Heat-bath dynamics of an Ising chain with second-neighbour coupling

Each site of an infinite chain has a spin + or −. A configuration's weight has a factor 1/2 for each pair of equal neighbours, 2 for each equal pair at distance 2 and 2 for each + spin. At rate 1 each site is redrawn given all the others. Bound the generator's gap Δ in equilibrium.

All bounds are rounded outwards (lower ones down, upper ones up). The percentage width comes from the printed bounds, as does the percentage after “at least”, which is rounded down.

Minus the generator is H = Σhᵢ, with projectors hᵢ = 1 − (conditional average over site i). In each context, with a dot for that site, the odds of +:− are
2:1 in ++·++ ++·−− +−·+− −+·−+ −−·++ −−·−−
1:2 in ++·+− −+·++ −+·−− −−·+−
8:1 in ++·−+ +−·++ +−·−− −−·−+
32:1 in +−·−+
1:8 in −+·+−

Path coupling gives Δ ≥ κ if a one-site difference between two copies always heals faster, by κ, than it spreads. It spreads to a neighbour at the difference of that neighbour's two flip rates. The worst contexts, one for each net rate:
context | healing rate | spreading rates at offsets −2,−1,1,2 | net
++++·+++− | 1 | 1/3, 2/9, 2/9, 2/9 | 0
++++·−+−+ | 1 | 1/3, 1/3, 1/3, 8/99 | −8/99
++++·++++ | 1 | 1/3, 2/9, 2/9, 1/3 | −1/9
++++·++−− | 1 | 1/3, 2/9, 1/3, 1/3 | −2/9
−++−·−++− | 1 | 1/3, 1/3, 1/3, 1/3 | −1/3
So it fails.

H² is H plus anticommutators, and only nearby ones can be negative. They obey {hᵢ,hⱼ} ≥ −c(hᵢ + hⱼ), with c the largest canonical correlation below 1 between the two sites, given the rest. The leading cases at each distance, one for each nonzero value:
context | joint weights | c²
++··++ | [[16,8], [8,1]] | 48²/(24·9·24·9) = 4/81
++··+− | [[4,8], [2,1]] | 12²/(12·3·6·9) = 2/27
++··−+ | [[16,2], [32,1]] | 48²/(18·33·48·3) = 8/297
+−··+− | [[8,64], [1,2]] | 48²/(72·3·9·66) = 16/891
−+··+− | [[1,2], [2,1]] | 3²/(3·3·3·3) = 1/9
++·+·++ | [[2,1], [1,2]] | 3²/(3·3·3·3) = 1/9
++·+·+− | [[2,4], [1,8]] | 12²/(6·9·3·12) = 2/27
++·−·++ | [[16,2], [2,1]] | 12²/(18·3·18·3) = 4/81
++·−·−+ | [[64,2], [8,1]] | 48²/(66·9·72·3) = 16/891
+−·−·+− | [[32,16], [1,2]] | 48²/(48·3·33·18) = 8/297
+−·−·−+ | [[256,8], [8,1]] | 192²/(264·9·264·9) = 64/9801
So c ≤ 1/3 and 1/3 at distances 1 and 2: H² ≥ (1 − 2Σc)H has coefficient −1/3 and fails.

The transfer matrix on ++, +−, −+, −− is [[4,2,0,0], [0,0,8,1], [2,4,0,0], [0,0,4,2]]/2. From x⁴ − 3x³ − 6x² + 18x − 9 = 0 its top eigenvalue is 3.445, with left vector (1, 1.129, 1.445, 0.2309) and right (1, 1.445, 1.129, 0.9236). Unrounded, these give P(+++) = 0.1297, P(++−) = 0.0937, P(+−+) = 0.3307, P(+−−) = 0.0338, P(−++) = 0.0937, P(−+−) = 0.2708, P(−−+) = 0.0338, P(−−−) = 0.0138.

Upper bounds. A test function Σₓe^(ikx)uₓ gives Δ ≤ f/S, its Dirichlet form over its variance, per site. Below, [w] is 1 where the string w occurs and 0 elsewhere. For u = spin at k = π, f sums probability × rate × |change|² over one direction of each move that contributes: ++(−→+)++ 0.02185 × 2/3 × 4; ++(−→+)+− 0.06315 × 1/3 × 4; ++(−→+)−+ 0.006168 × 8/9 × 4; ++(−→+)−− 0.002523 × 2/3 × 4; −+(−→+)++ 0.06315 × 1/3 × 4; −+(−→+)+− 0.1825 × 1/9 × 4; −+(−→+)−+ 0.01783 × 2/3 × 4; −+(−→+)−− 0.007291 × 1/3 × 4; +−(−→+)++ 0.006168 × 8/9 × 4; +−(−→+)+− 0.01783 × 2/3 × 4; +−(−→+)−+ 0.006965 × 32/33 × 4; +−(−→+)−− 0.002849 × 8/9 × 4; −−(−→+)++ 0.002523 × 2/3 × 4; −−(−→+)+− 0.007291 × 1/3 × 4; −−(−→+)−+ 0.002849 × 8/9 × 4; −−(−→+)−− 0.001165 × 2/3 × 4. S is the Fourier sum of the covariances at all distances, and both come from unrounded values. The best few distinct bounds from each length of string, with k the best multiple of π/2 or π/3 for each u:
u | mean | covariance at distance 0, 1, … | k | S | f | Δ ≤
spin | 0.176 | 0.969, −0.489, 0.459 | π | 5.366 | 0.5300 | 0.0988
[++] | 0.223 | 0.173, 0.0798, 0.0254 | 0 | 0.4291 | 0.3508 | 0.818
[+−] | 0.364 | 0.232, −0.133, 0.113 | π | 1.36 | 0.175 | 0.129
[+−+] | 0.331 | 0.221, −0.109, 0.114 | π | 1.29 | 0.144 | 0.112
[−+−] | 0.271 | 0.197, −0.0733, 0.109 | π | 1.087 | 0.1645 | 0.152
[+−+−] | 0.246 | 0.185, −0.0604, 0.105, −0.0604 | π | 1.03 | 0.184 | 0.179
Optimizing u on 3, 4, 5, 7, 9 sites (4, 8, 16, 64, 256 parameters, 0.5 s) gives Δ ≤ 0.0982, 0.0979, 0.0974, 0.0973, 0.0973 at k = π.

Lower bounds. Let εₘ be the least nonzero level of m consecutive terms with the worst fixed boundary. Terms more than 2 apart commute, so their products are ≥ 0, and ‖h‖ ≤ 1. Squaring the block and adding its translates, as Knabe did, then gives Δ ≥ (mεₘ − 2²)/(m − 2), which no length below makes positive. A semidefinite program also finds a γ for which H² − γH splits into positive m-term pieces and positive distant products, so Δ ≥ γ.
m | largest matrix | εₘ ≥ | that boundary | unknowns in the program | γ | seconds
3 | 8 | 0.4414 | ++…−− | 96 | 0.0354 | 0.05
4 | 16 | 0.3042 | −−…−− | 448 | 0.0792 | 0.1
5 | 32 | 0.2689 | −−…−− | 1920 | 0.0804 | 2
6 | 64 | 0.2153 | −−…−− | 7936 | 0.0919 | 73
7 | 128 | 0.2005 | −−…−− | – | not run | 0.1
8 | 256 | 0.1763 | −−…−− | – | not run | 0.7

So 0.0919 ≤ Δ ≤ 0.0973, a width of 5.5% of the upper bound. The level ε₈ exceeds Δ by at least 81%.